Frustrating spins 1/2 and 1 on a polyhedron of 8 triangles and 2 quadrilaterals

Sites 1, 7 have spin s = 1; sites 2…6, 8 have spin s = 1/2. H = Σ J Sᵢ·Sⱼ over 16 bonds:
J = 4 on 1–2, 1–6, 1–8, 5–7, 6–7, 7–8
J = 1 on 2–3, 3–6, 3–8, 4–5, 4–6, 4–8
J = x on 2–6, 3–4, 5–6, 6–8
As x rises from 0, bound the first point x* at which the ground state's total spin changes.

Bounds are rounded outwards (lower ones down, upper ones up), and the intercepts and slopes of the states' lines are rounded up. Percentages come from the printed bounds.

Write H = A + xB. For x ≤ 0, Lieb–Mattis applies to the sublattices {1,3,4,7} and {2,5,6,8}, of spins 2×1 + 2×1/2 = 3 and 4×1/2 = 2, so S = 1. Let E be the lowest energy with S = 1, and F that of the other 5 sectors. Certified diagonalization (<0.1 s) gives, at x = 0:
S | multiplets | energy ≥ | slope ⟨B⟩ ≤
0 | 19 | −19.292 | −0.053
1 | 43 | −19.896 | 0.942
2 | 40 | −16.132 | 0.924
3 | 22 | −10.082 | 0.739
4 | 7 | −0.251 | 0.843
The one sector left out has energy ≥ 13.499.

Split B into solvable pieces, with S(…) summing spins:
  S₆·S(2,5,8) ≥ −(1/2)×(3/2 + 1) = −1.25
  S₃·S₄ ≥ −(1/2)×(1/2 + 1) = −0.75
So B ≥ −1.25 − 0.75 = −2. By Weyl, F ≥ −19.292 − 2x while E's state at x = 0 gives E ≤ −19.895 + 0.942x, so x* ≥ 0.603/2.942 ≥ 0.204.

E and F are concave, so they lie above their chords and below their states' lines ⟨A⟩ + x⟨B⟩. The spin holds while one of E's lines is under F's chords, and has changed once one of F's lines is under E's chords. A coarse scan first finds the spin changed at x = 1, so start there.
x = 1: E ≥ −18.959 with line −19.89 + 0.933x, and F ≥ −19.348 (S = 0) with line −19.288 − 0.059x.
  −19.89 + 0.933x minus F's chord is −0.598 at 0 and 0.391 at 1, so x* ≥ 1×0.598/0.989 ≥ 0.6046.
  −19.288 − 0.059x minus E's chord is 0.608 at 0 and −0.388 at 1, so x* ≤ 1×0.608/0.996 ≤ 0.6105.
x = 0.608: E ≥ −19.3251 with line −19.8943 + 0.9363x, and F ≥ −19.325 (S = 0) with line −19.2902 − 0.0571x.
  [0, 0.608] is safe: at worst, at 0.608, −19.32502 < −19.32500.
  −19.8943 + 0.9363x minus F's chord is −0.0000296 at 0.608 and 0.39 at 1, so x* ≥ 0.608 + 0.392×0.0000296/0.3900296 ≥ 0.6080.
  −19.2902 − 0.0571x minus E's chord is 0.0001832 at 0.608 and −0.3883 at 1, so x* ≤ 0.608 + 0.392×0.0001832/0.3884832 ≤ 0.6082.

So 0.6080 ≤ x* ≤ 0.6082. The width is 0.033% of the lower end, and Weyl's bound reached 34% of that end. To first order in x, S = 0 would cross at (−19.292 + 19.896)/(0.942 + 0.053) ≈ 0.607. Classical spins start to cant near 1.40. Further diagonalization finds a ground state with S = 0 at x = 0.61, 1, 1.5, 2, 3 and 5; S = 1 at x = 10.